CN¹²⁺ at a bond length of 2.5, 5dδ state: a lower bound for an excited state, by cutting at its nodes

An electron moves around two fixed nuclei on the z axis: A, of charge 7, at z = −1.25, and B, of charge 6, at z = 1.25. Its distances are a from A and b from B. In atomic units, without the constant Coulomb energy between A and B,
  H = −∇²/2 + V, with V = −7/a − 6/b.
Use the prolate spheroidal coordinates λ = 2(a + b)/5 and μ = 2(a − b)/5, and let p = λ² − μ², so that λ ≥ 1, −1 ≤ μ ≤ 1 and V = 4μ/(5p) − 52λ/(5p). The eigenfunctions with angular momentum 2 about the axis can be taken to be (x + iy)² times a function of λ times a function of μ. E is the energy of the one with two nodes in λ and no nodes in μ, named here by its united-atom limit. Numerically, E ≈ −2.31296 (computed). The task is to prove E ≥ −2.316 without a basis set.

With the factor (x + iy)² taken out, 3.125p(H + 2.316) acts as the sum of
  L = −(λ² − 1)∂²/∂λ² − 6λ∂/∂λ + 7.2375λ² − 32.5λ and
  M = −(1 − μ²)∂²/∂μ² + 6μ∂/∂μ + 2.5μ − 7.2375μ².
Let F be L's eigenvalue with two nodes, and G be M's with no nodes. If −2.316 is replaced by a higher energy, F + G falls, because p > 0, and it vanishes at E. So the claim is that F + G ≥ 0. Numerically F ≈ 1.4421 and G ≈ −1.3845, so the two lower bounds can afford to lose 0.0576 between them.

To bound an eigenvalue with n nodes, cut the range at any n points. Vanishing there is n conditions, so by the min–max principle the eigenvalue is at least the lowest of the pieces' own lowest eigenvalues, for functions that vanish at the cuts. Nothing is lost if the cuts are at the true nodes. By Barta's inequality, a piece's lowest eigenvalue is at least the infimum of w = Lφ/φ, or Mφ/φ, for any smooth φ that is positive inside it. Take φ to be exp(−S) times a factor that vanishes at the cuts, with separate coefficients in S on each piece. Each round works on one variable, and first tries moving its cuts, if any are free to move. If there are none, or that wins back too little of the loss, it adds a term instead. The terms to try are drawn at random from a short list, with some constants sized from the computed mean of λ on its outermost piece. They are judged by the total over the pieces, since moving the cuts can share out a gain. Optimized values are only computed. The losses come from the printed numbers, as does the final percentage, which is rounded up.

A hydrogen-like 5d orbital with this energy has its radial nodes at r ≈ 1.01 and 2.24. At that distance from the axis in the midplane, λ = √(1 + 0.64r²), so first cut at λ = 1.3 and 2.1. With only λ in S, some piece has no bound (computed), so include ln(λ) too.
On 1 ≤ λ ≤ 1.3, with φ = (1.3 − λ) exp(−αλ − β ln(λ)),
  w = −β(λ² − 1)/λ² + 6β + (6α − 32.5)λ + 7.2375λ² − 2β(λ² − 1)/(λ(1.3 − λ)) − 2α(λ² − 1)/(1.3 − λ) + 6λ/(1.3 − λ) − (β/λ + α)²(λ² − 1).
The best choice is α ≈ 7.26 and β ≈ −2.45, for which inf w ≈ 23.6.
On 1.3 ≤ λ ≤ 2.1, with φ = (2.1 − λ)(λ − 1.3) exp(−αλ − β ln(λ)),
  w = −β(λ² − 1)/λ² + 6β + (6α − 32.5)λ + 7.2375λ² + 2β(3.4 − 2λ)(λ² − 1)/(λ(2.1 − λ)(λ − 1.3)) − (2 + 20.4λ − 14λ²)/((2.1 − λ)(λ − 1.3)) + 2α(3.4 − 2λ)(λ² − 1)/((2.1 − λ)(λ − 1.3)) − (β/λ + α)²(λ² − 1).
The best choice is α ≈ −0.566 and β ≈ 6.46, for which inf w ≈ −1.8.
On λ ≥ 2.1, with φ = (λ − 2.1) exp(−αλ − β ln(λ)),
  w = −β(λ² − 1)/λ² + 6β + (6α − 32.5)λ + 7.2375λ² + 2β(λ² − 1)/(λ(λ − 2.1)) + 2α(λ² − 1)/(λ − 2.1) − 6λ/(λ − 2.1) − (β/λ + α)²(λ² − 1).
The best choice is α ≈ 2.64 and β ≈ −1.66, for which inf w ≈ −11.1.

μ needs no cut.
On −1 ≤ μ ≤ 1, with φ = exp(−αμ),
  w = −α²(1 − μ²) + (2.5 − 6α)μ − 7.2375μ².
The best choice is α ≈ 0.417, for which inf w ≈ −7.2.

Round 1. The bounds lose 13 on F and 5.8 on G, so work on F. The lowest piece is λ ≥ 2.1. A piece's level rises as it shrinks, so adjust the cuts numerically, towards equal bounds. Rounded, the new cuts are at λ = 1.578 and 2.601, and inf w on the pieces is 0.92, 0.91 and 0.92.

Round 2. The bounds lose 0.53 on F and 5.8 on G, so work on G. The best S is about 0.417μ, for which w is −5.9, −1.9, −0.2, −1.3 and −4.7 at μ = −0.9, −0.5, 0, 0.4 and 0.8. Try another term in S:
  term | inf w
  μ⁴ | −2.72
  ln(2 + μ) | −2.20
  1/(2 − μ) | −1.94
  μ³ | −7.24
Keep 1/(2 − μ), so that S = αμ + β/(2 − μ).

Round 3. The bounds lose 0.53 on F and 0.56 on G, so work on G. The best S is about 1.9662μ − 6/(2 − μ), for which w is −1.74, −1.38, −1.72, −1.83 and 3.69 at μ = −0.9, −0.5, 0, 0.4 and 0.8. Try another term in S:
  term | inf w
  1/(2 + μ) | −1.581
  ln(1 + μ²) | −1.740
  ln(2 + μ) | −1.543
Keep ln(2 + μ), so that S = αμ + β/(2 − μ) + γ ln(2 + μ).

Round 4. The bounds lose 0.53 on F and 0.16 on G, so work on F. An attempt to move the cuts gains little. The piece whose bound is furthest below its own computed level is λ ≥ 2.601, where the best S is about 2.69λ − 2.67 ln(λ), for which w is 29.20, 1.53, 1.96, 9.61 and 25.78 at λ = 2.7, 3.2, 4.1, 6.4 and 11. Try another term in S:
  term | inf w on each piece
  1/(5 + λ) | 1.05, 0.92, 2.15
  λ² | 1.05, 0.92, 0.92
  1/λ | 1.04, 0.92, 2.18
On the unbounded piece, λ² or λ³ would send w to −∞, so neither is ever used there, and the last entry in such a row is just the old bound.
Keep 1/λ, which has the highest total, so that S = αλ + β ln(λ) + γ/λ.

Round 5. The bounds lose 0.52 on F and 0.16 on G, so work on F. The lowest piece is 1.578 ≤ λ ≤ 2.601. A piece's level rises as it shrinks, so adjust the cuts numerically, towards equal bounds. Rounded, the new cuts are at λ = 1.57 and 2.5759, and inf w on the pieces is 1.405, 1.403 and 1.406.

Round 6. The bounds lose 0.039 on F and 0.16 on G, so work on G. The best S is about 0.519μ − 3/(2 − μ) + 1.5 ln(2 + μ), for which w is −0.60, −1.54, −1.39, −1.54 and 0.61 at μ = −0.9, −0.5, 0, 0.4 and 0.8. Try another term in S:
  term | inf w
  μ² | −1.4136
  ln(1 + μ²) | −1.4089
  μ⁶ | −1.4920
Keep ln(1 + μ²), so that S = αμ + β/(2 − μ) + γ ln(2 + μ) + δ ln(1 + μ²).

Round 7. The bounds lose 0.039 on F and 0.024 on G, so work on F. An attempt to move the cuts gains little. The piece whose bound is furthest below its own computed level is λ ≥ 2.5759, where the best S is about 2.36978λ + 0.86 ln(λ) + 8.5/λ, for which w is 3.564, 1.406, 1.408, 5.577 and 57.329 at λ = 2.7, 3.1, 4.1, 6.4 and 11. Try another term in S:
  term | inf w on each piece
  ln(5 + λ) | 1.421, 1.403, 1.425
  λ² | 1.421, 1.403, 1.406
  ln(1 + λ) | 1.420, 1.403, 1.442
  1/(1 + λ) | 1.424, 1.403, 1.436
  1/(5 + λ) | 1.420, 1.403, 1.478
Keep 1/(5 + λ), which has the highest total, so that S = αλ + β ln(λ) + γ/λ + δ/(5 + λ).

Round 8. The bounds lose 0.039 on F and 0.024 on G, so work on F. The lowest piece is 1.57 ≤ λ ≤ 2.5759. A piece's level rises as it shrinks, so adjust the cuts numerically, towards equal bounds. Rounded, the new cuts are at λ = 1.56966 and 2.57454, and inf w on the pieces is 1.4360, 1.4364 and 1.4362.

The bounds are now about 1.4360 and −1.4089, whose sum is safely positive. So it is enough to prove F ≥ 1.42 and G ≥ −1.42. On each piece, try subsets of the terms, and keep the fewest that leave room for rounding. Round their coefficients one at a time, optimizing the rest again. With these rounded coefficients, each piece's inequality is one for a polynomial on an interval, and is proved by Bernstein subdivision:
  1 ≤ λ ≤ 1.56966: φ = (1.56966 − λ) exp(−S) with S = 7.03λ + 1.23 ln(λ) + 200/(5 + λ) gives w ≥ 1.42
  1.56966 ≤ λ ≤ 2.57454: φ = (2.57454 − λ)(λ − 1.56966) exp(−S) with S = 2.6677λ − 0.89 ln(λ) − 0.3/λ gives w ≥ 1.42
  λ ≥ 2.57454: φ = (λ − 2.57454) exp(−S) with S = 1.3705λ + 36.38 ln(λ) + 35.8/λ + 500/(5 + λ) gives w ≥ 1.42
  −1 ≤ μ ≤ 1: φ = exp(−S) with S = 0.42μ − 1.5/(2 − μ) + ln(2 + μ) − 0.24 ln(1 + μ²) gives w ≥ −1.42
Hence F + G ≥ 0, and E ≥ −2.316, which is within 0.14% of the computed E.